Certified correlations of the spin-½ Heisenberg bond-alternating chain with a field along z

Each cell n ∈ ℤ has spins aₙ and bₙ of length ½ (ħ = 1), and

H = Σₙ [aₙ·bₙ + 0.5 bₙ·aₙ₊₁ − aᶻₙ − bᶻₙ].

Bound the mean of O = bₙ·aₙ₊₁, averaged over n, in every ground state, and then other correlations.

Bounds, including those on probabilities, are rounded outwards (lower ones down, upper ones up). Widths and probabilities come from the printed bounds.

The spectrum of O runs from −0.75 to 0.25. A matrix-product state of bond dimension χ = 48 has energy at most U = −0.8512 per cell. A ground state of H is a trial state for H + tΣₙO, so if that operator's energy is at least L(t), then t⟨O⟩ ≥ L(t) − U.

For t = 0.5, that operator is the sum of the translates of

K = 0.5 a₁·b₁ + 0.5 a₂·b₂ + b₁·a₂ − 0.2 aᶻ₁ − 0.8 aᶻ₂ − 0.8 bᶻ₁ − 0.2 bᶻ₂.

The lowest sectors of K begin at −0.588 for total Sᶻ = −1, −1.0724 for 0 and −1.070 for 1. The lowest is a root of 100λ⁴ + 50λ³ − 86λ² − 18λ + 9. So ⟨O⟩ ≥ (−1.073 + 0.8512)/0.5 ≥ −0.444.

For t = −0.5, take

K = a₁·b₁ − aᶻ₁ − bᶻ₁.

The cluster also holds a₂, which this operator leaves free but the sectors count. The sectors of K begin at 1.25 for total Sᶻ = −3/2, −0.75 for −½, −0.75 for ½ and −0.75 for 3/2. So ⟨O⟩ ≤ (−0.75 + 0.8512)/(−0.5) ≤ −0.202.

Averaged over translations, any state's density matrix on the consecutive sites a₁, b₁, a₂, b₂, a₃, b₃, a₄, b₄ (written a₁…b₄) has equal marginals on its first and last six spins. Minimizing the energy over all such matrices, at round values of t picked with hindsight from the optimization below, gives:

t | L(t) | ⟨O⟩
−0.5 | −0.751 | ≤ −0.200
−0.2 | −0.8079 | ≤ −0.216
−0.1 | −0.8326 | ≤ −0.186
0.1 | −0.8898 | ≥ −0.386
0.2 | −0.9221 | ≥ −0.355
0.5 | −1.033 | ≥ −0.364

With t optimized for each side, and shown rounded, the interval closes as follows. Each row rests on separate certificates, which are not printed. Widths are fractions of the operator's spectral range.

best cluster tried of each length, by L(0) | L(0) | best t (lower, upper) | ⟨O⟩ | width | time
a₁b₁a₂ | −0.972 | 1.67, −0.50 | −0.556 to −0.202 | 35% | 0.03 s
a₁…b₂ | −0.882 | 0.47, −0.50 | −0.441 to −0.202 | 24% | 0.05 s
a₁…a₃ | −0.875 | 0.40, −0.42 | −0.430 to −0.203 | 23% | 0.07 s
a₁…b₃ | −0.874 | 0.49, −0.40 | −0.383 to −0.206 | 18% | 0.09 s
a₁…a₄ | −0.862 | 0.31, −0.29 | −0.356 to −0.215 | 14% | 0.2 s
a₁…b₄ | −0.8599 | 0.269, −0.25 | −0.352 to −0.218 | 13% | 0.6 s

Without any U, a₁…b₄ allows −0.75 to 0.25; with U = −0.708 (χ = 1), −0.534 to 0.085; with U = −0.8418 (χ = 2), −0.380 to −0.188; with U = −0.84989 (χ = 4), −0.357 to −0.213.

The same method bounds other means. The last two columns, from the density matrix that gives L(0) and from the trial state, are uncertified.

operator | spectral range | proved on a₁…b₄ | width | at L(0) | trial state
aₙ·bₙ | 1 | −0.491 to −0.287 | 20% | −0.400 | −0.383
bₙ·aₙ₊₁ | 1 | −0.352 to −0.218 | 13% | −0.286 | −0.263
aᶻₙ | 1 | 0.056 to 0.249 | 19% | 0.158 | 0.169
aᶻₙbᶻₙ | 0.5 | −0.132 to −0.026 | 21% | −0.086 | −0.077
aˣₙbˣₙ + aʸₙbʸₙ | 1 | −0.363 to −0.259 | 10% | −0.314 | −0.306
bᶻₙaᶻₙ₊₁ | 0.5 | −0.092 to −0.010 | 16% | −0.054 | −0.044
bˣₙaˣₙ₊₁ + bʸₙaʸₙ₊₁ | 1 | −0.272 to −0.185 | 8.7% | −0.232 | −0.218
aᶻₙaᶻₙ₊₁ | 0.5 | −0.028 to 0.052 | 16% | 0.011 | 0.014
aˣₙaˣₙ₊₁ + aʸₙaʸₙ₊₁ | 1 | 0.110 to 0.210 | 10% | 0.162 | 0.153

These averages over n have consequences. The spins aₙ and bₙ are entangled for at least some n, as −0.287 < −0.25, the limit for separable states, and form a singlet with mean probability 53.7 to 74.1%. The spins aₙ and bₙ are entangled for at least some n, as −0.259 < −0.25. The sign of ⟨aᶻₙaᶻₙ₊₁⟩ stays open.